Diamagnetism and the Landau bound combined

(a) A particle in the plane has H = Π² + V, where Π = p − A and ħ = 2m = 1. The field curl A is B = 2r² + 2, and V = r²/2 − 1/(2r). Enclose its lowest energy E₀ over all angular momenta.
(b) As in (a), with V = r² − 1/(2r).
(c) As in (a), with V = 3r² − 1/(2r).

Bounds are rounded outwards (lower ones down, upper ones up). Gaps and percentages come from the rounded numbers as printed.

(a) As [Π₁, Π₂] = iB, Π² − B is a square. By the diamagnetic inequality also Π² ≥ div W − W² for any radial field W, with div W = W′ + W/r. Mixing them in shares θ and 1 − θ gives H ≥ U = V + θB + (1 − θ)(div W − W²).

θ = 0 with W = r/2 + 1/2 has
  U = r²/2 − 1/(2r) + (−r²/4 − r/2 + 3/4 + 1/(2r)) = r²/4 − r/2 + 3/4
  U − 1/2 = r²/4 − r/2 + 1/4 = (1/4)(r − 1)² ≥ 0
so E₀ ≥ 1/2 = 0.5.

θ = 1/2 with W = r + 1 has
  U = r²/2 − 1/(2r) + (1/2)(2r² + 2) + (1/2)(−r² − 2r + 1 + 1/r) = r² − r + 3/2
  U − 5/4 = r² − r + 1/4 = (r − 1/2)² ≥ 0
so E₀ ≥ 5/4 = 1.25.

Upper bound. Take A azimuthal, of size r³/2 + r. Radial states see the potential r⁶/4 + r⁴ + 3r²/2 − 1/(2r). The state ψ = e^(−a²r²/2) has ⟨rⁿ⁺²⟩/⟨rⁿ⟩ = (n + 2)/(2a²) and ⟨r⟩ = √π/(2a), and kinetic energy a². So ⟨H⟩ = a² + 3/(2a⁶) + 2/a⁴ + 3/(2a²) − √π·a/2, which has a minimum near a = 1.54, and a = 3/2 gives E₀ ≤ 9/4 + 32/243 + 32/81 + 2/3 − 3√π/4 = 3347/972 − 3√π/4 < 2.115.

So 1.250 ≤ E₀ ≤ 2.115, a gap of 26% of ⟨Π²⟩ (3.28). Numerically (uncertified) E₀ ≈ 2.0797. On the same scale the lower bounds 0.500 and 1.250 miss it by 48% and 25%, and the upper by 1.1%.

(b) θ = 0 with W = 2r/3 + 1/2 has
  U = r² − 1/(2r) + (−4r²/9 − 2r/3 + 13/12 + 1/(2r)) = 5r²/9 − 2r/3 + 13/12
  U − 7/8 = 5r²/9 − 2r/3 + 5/24 = (5/9)(r − 3/5)² + 1/120 ≥ 0
so E₀ ≥ 7/8 > 0.87.

θ = 1/2 with W = 3r/2 + 1 has
  U = r² − 1/(2r) + (1/2)(2r² + 2) + (1/2)(−9r²/4 − 3r + 2 + 1/r) = 7r²/8 − 3r/2 + 2
  U − 19/14 = 7r²/8 − 3r/2 + 9/14 = (7/8)(r − 6/7)² ≥ 0
so E₀ ≥ 19/14 > 1.35.

Upper bound. Take A azimuthal, of size r³/2 + r. Radial states see the potential r⁶/4 + r⁴ + 2r² − 1/(2r). The state ψ = e^(−a²r²/2) has ⟨rⁿ⁺²⟩/⟨rⁿ⟩ = (n + 2)/(2a²) and ⟨r⟩ = √π/(2a), and kinetic energy a². So ⟨H⟩ = a² + 3/(2a⁶) + 2/a⁴ + 2/a² − √π·a/2, which has a minimum near a = 1.57, and a = 3/2 gives E₀ ≤ 9/4 + 32/243 + 32/81 + 8/9 − 3√π/4 = 3563/972 − 3√π/4 < 2.34.

So 1.35 ≤ E₀ ≤ 2.34, a gap of 30% of ⟨Π²⟩ (3.32). Numerically (uncertified) E₀ ≈ 2.287. On the same scale the lower bounds 0.87 and 1.35 miss it by 43% and 28%, and the upper by 1.6%.

(c) θ = 0 with W = 3r/2 + 1/2 has
  U = 3r² − 1/(2r) + (−9r²/4 − 3r/2 + 11/4 + 1/(2r)) = 3r²/4 − 3r/2 + 11/4
  U − 2 = 3r²/4 − 3r/2 + 3/4 = (3/4)(r − 1)² ≥ 0
so E₀ ≥ 2.

θ = 1/4 with W = 3r/2 + 2/3 has
  U = 3r² − 1/(2r) + (1/4)(2r² + 2) + (3/4)(−9r²/4 − 2r + 23/9 + 2/(3r)) = 29r²/16 − 3r/2 + 29/12
  U − 101/48 = 29r²/16 − 3r/2 + 5/16 = (9/5)(r − 5/12)² + r²/80 ≥ 0
so E₀ ≥ 101/48 > 2.10.

Upper bound. Take A azimuthal, of size r³/2 + r. Radial states see the potential r⁶/4 + r⁴ + 4r² − 1/(2r). The state ψ = e^(−a²r²/2) has ⟨rⁿ⁺²⟩/⟨rⁿ⟩ = (n + 2)/(2a²) and ⟨r⟩ = √π/(2a), and kinetic energy a². So ⟨H⟩ = a² + 3/(2a⁶) + 2/a⁴ + 4/a² − √π·a/2, which has a minimum near a = 1.69, and a = 5/3 gives E₀ ≤ 25/9 + 2187/31250 + 162/625 + 36/25 − 5√π/6 < 3.07.

So 2.10 ≤ E₀ ≤ 3.07, a gap of 27% of ⟨Π²⟩ (3.55). Numerically (uncertified) E₀ ≈ 3.041. On the same scale the lower bounds 2.00 and 2.10 miss it by 29% and 27%, and the upper by 0.82%.